Three lower bounds compared for a quartic single well

(a) A particle on the line has H = −d²/dx² + V with V = 2x⁴ − x³/2 + x²/4 − 4x (ħ²/2m = 1). E₀ is its lowest energy. Bound E₀ by a solvable potential, by a factorization and by Temple's inequality.
(b) As in (a), with V = 2x⁴ − x³/2 + x²/4 − 9x.

Bounds are rounded outwards (lower ones down, upper ones up), and energy variances are rounded up. Gaps, percentages and ratios of misses come from the rounded numbers as printed.

(a) The harmonic potential V₀ = 64x²/25 − 512x/125 has levels eₙ = (8/5)(2n + 1) − 1024/625. Since
  V − V₀ + 9/10 = 2x⁴ − x³/2 − 231x²/100 + 12x/125 + 9/10 = 2(x² − x/8 − 3/5)² + (47/800)(x − 408/235)² + 171/58750 ≥ 0
min–max gives E₀ ≥ −24/625 − 9/10 = −1173/1250.

For real W(x), integrating ‖ψ′ + Wψ‖² by parts gives H = A†A + U, with A = d/dx + W and U = V + W′ − W². As A†A ≥ 0, E₀ ≥ inf U, and a number lies under U if the difference can be written with no negative term. With W = kx² + bx + a, U = (2 − k²)x⁴ − (2bk + 1/2)x³ + (−2ak − b² + 1/4)x² + (−2ab + 2k − 4)x + b − a², and inf U is largest near a = −1.04, b = 0.947 and k = 0.964. For W = x² + 7x/8 − 1,
  W′ = 2x + 7/8 and W² = x⁴ + 7x³/4 − 79x²/64 − 7x/4 + 1
  U = x⁴ − 9x³/4 + 95x²/64 − x/4 − 1/8
  U + 3/20 = x⁴ − 9x³/4 + 95x²/64 − x/4 + 1/40 = (x² − 9x/8 + 1/10)² + (3/160)(x − 2/3)² + 1/150 ≥ 0
so E₀ ≥ −3/20 = −0.15.

Let E₁ be the next level. The harmonic potential V₀ = 4x² − 4x has levels eₙ = 2(2n + 1) − 1. Since
  V − V₀ + 7/3 = 2x⁴ − x³/2 − 15x²/4 + 7/3 = 2(x² − x/8 − 1)² + (7/32)(x − 8/7)² + 1/21 ≥ 0
min–max gives E₁ ≥ 5 − 7/3 = 8/3. If E₁ ≥ ρ, then (H − E₀)(H − ρ) ≥ 0, so a state of mean energy η < ρ and variance σ² gives Temple's bounds η − σ²/(ρ − η) ≤ E₀ ≤ η.

For ψ = φ = e^(−5(x − 1/2)²/4), Hψ = (2x⁴ − x³/2 − 6x² + 9x/4 + 15/16)φ. Averaging over the normalized φ², x is Gaussian with mean 1/2 and variance 1/5, so ⟨x⟩ = 1/2, ⟨x²⟩ = 9/20, ⟨x³⟩ = 17/40, ⟨x⁴⟩ = 193/400, ⟨x⁵⟩ = 93/160, ⟨x⁶⟩ = 1237/1600, ⟨x⁷⟩ = 3469/3200 and ⟨x⁸⟩ = 51981/32000. Then
  (ψ, Hψ) = ⟨2x⁴ − x³/2 − 6x² + 9x/4 + 15/16⟩ = 193/200 − 17/80 − 27/10 + 9/8 + 15/16 = 23/200
  ‖Hψ‖² = ⟨4x⁸ − 2x⁷ − 95x⁶/4 + 15x⁵ + 75x⁴/2 − 447x³/16 − 99x²/16 + 135x/32 + 225/256⟩ = 51981/8000 − 3469/1600 − 23503/1280 + 279/32 + 579/32 − 7599/640 − 891/320 + 135/64 + 225/256 = 4443/4000
so η = 23/200 and σ² = 4443/4000 − (23/200)² < 1.1. Thus E₀ ≥ 23/200 − 1.1/(8/3 − 23/200) > −0.317.

So −0.150 ≤ E₀ ≤ 0.115, a gap of 11% of the zero-point energy (2.49). Numerically (uncertified) E₀ ≈ 0.0059. On the same scale the lower bounds −0.939, −0.150 and −0.317 miss it by 38%, 6.3% and 13%, and the upper by 4.4%. Here the factorization comes 0.3229/0.1559 ≈ 2.1 times closer than Temple's inequality.

(b) The harmonic potential V₀ = 4x² − 8x has levels eₙ = 2(2n + 1) − 4. Since
  V − V₀ + 17/5 = 2x⁴ − x³/2 − 15x²/4 − x + 17/5 = 2(x² − x/8 − 9/8)² + (23/32)(x − 25/23)² + 9/460 ≥ 0
min–max gives E₀ ≥ −2 − 17/5 = −27/5.

With W = kx² + bx + a, U = (2 − k²)x⁴ − (2bk + 1/2)x³ + (−2ak − b² + 1/4)x² + (−2ab + 2k − 9)x + b − a², and inf U is largest near a = −2.16, b = 1.09 and k = 1.11. For W = 11x²/10 + 11x/10 − 13/6,
  W′ = 11x/5 + 11/10 and W² = 121x⁴/100 + 121x³/50 − 1067x²/300 − 143x/30 + 169/36
  U = 79x⁴/100 − 73x³/25 + 571x²/150 − 61x/30 − 647/180
  U + 199/50 = (79/100)(x² − 146x/79 + 2/3)² + (169/3100)(x − 31/39)² + 433x²/734700 ≥ 0
so E₀ ≥ −199/50 = −3.98.

The harmonic potential V₀ = 25x²/4 − 75x/8 has levels eₙ = (5/2)(2n + 1) − 225/64. Since
  V − V₀ + 41/8 = 2x⁴ − x³/2 − 6x² + 3x/8 + 41/8 = 2(x² − x/8 − 31/20)² + (1/8)(x − 8/5)² + 7x²/160 ≥ 0
min–max gives E₁ ≥ 255/64 − 41/8 = −73/64 > −5/4.

For ψ = φ = e^(−7(x − 1)²/4), (H + 4)ψ = (2x⁴ − x³/2 − 12x² + 31x/2 − 19/4)φ. Averaging over the normalized φ², x is Gaussian with mean 1 and variance 1/7, so ⟨x⟩ = 1, ⟨x²⟩ = 8/7, ⟨x³⟩ = 10/7, ⟨x⁴⟩ = 94/49, ⟨x⁵⟩ = 134/49, ⟨x⁶⟩ = 1408/343, ⟨x⁷⟩ = 316/49 and ⟨x⁸⟩ = 3620/343. Then
  (ψ, (H + 4)ψ) = ⟨2x⁴ − x³/2 − 12x² + 31x/2 − 19/4⟩ = 188/49 − 5/7 − 96/7 + 31/2 − 19/4 = 31/196
  ‖(H + 4)ψ‖² = ⟨4x⁸ − 2x⁷ − 191x⁶/4 + 74x⁵ + 219x⁴/2 − 1469x³/4 + 1417x²/4 − 589x/4 + 361/16⟩ = 14480/343 − 632/49 − 67232/343 + 9916/49 + 10293/49 − 7345/14 + 2834/7 − 589/4 + 361/16 = 989/784
so η = −4 + 31/196 = −753/196 and σ² = 989/784 − (31/196)² < 1.24. Thus E₀ ≥ −753/196 − 1.24/(−5/4 + 753/196) > −4.321.

So −3.980 ≤ E₀ ≤ −3.841, a gap of 4.1% of the zero-point energy (3.41). Numerically (uncertified) E₀ ≈ −3.9240. On the same scale the lower bounds −5.400, −3.980 and −4.321 miss it by 43%, 1.6% and 12%, and the upper by 2.4%. Here the factorization comes 0.397/0.056 ≈ 7.1 times closer than Temple's inequality.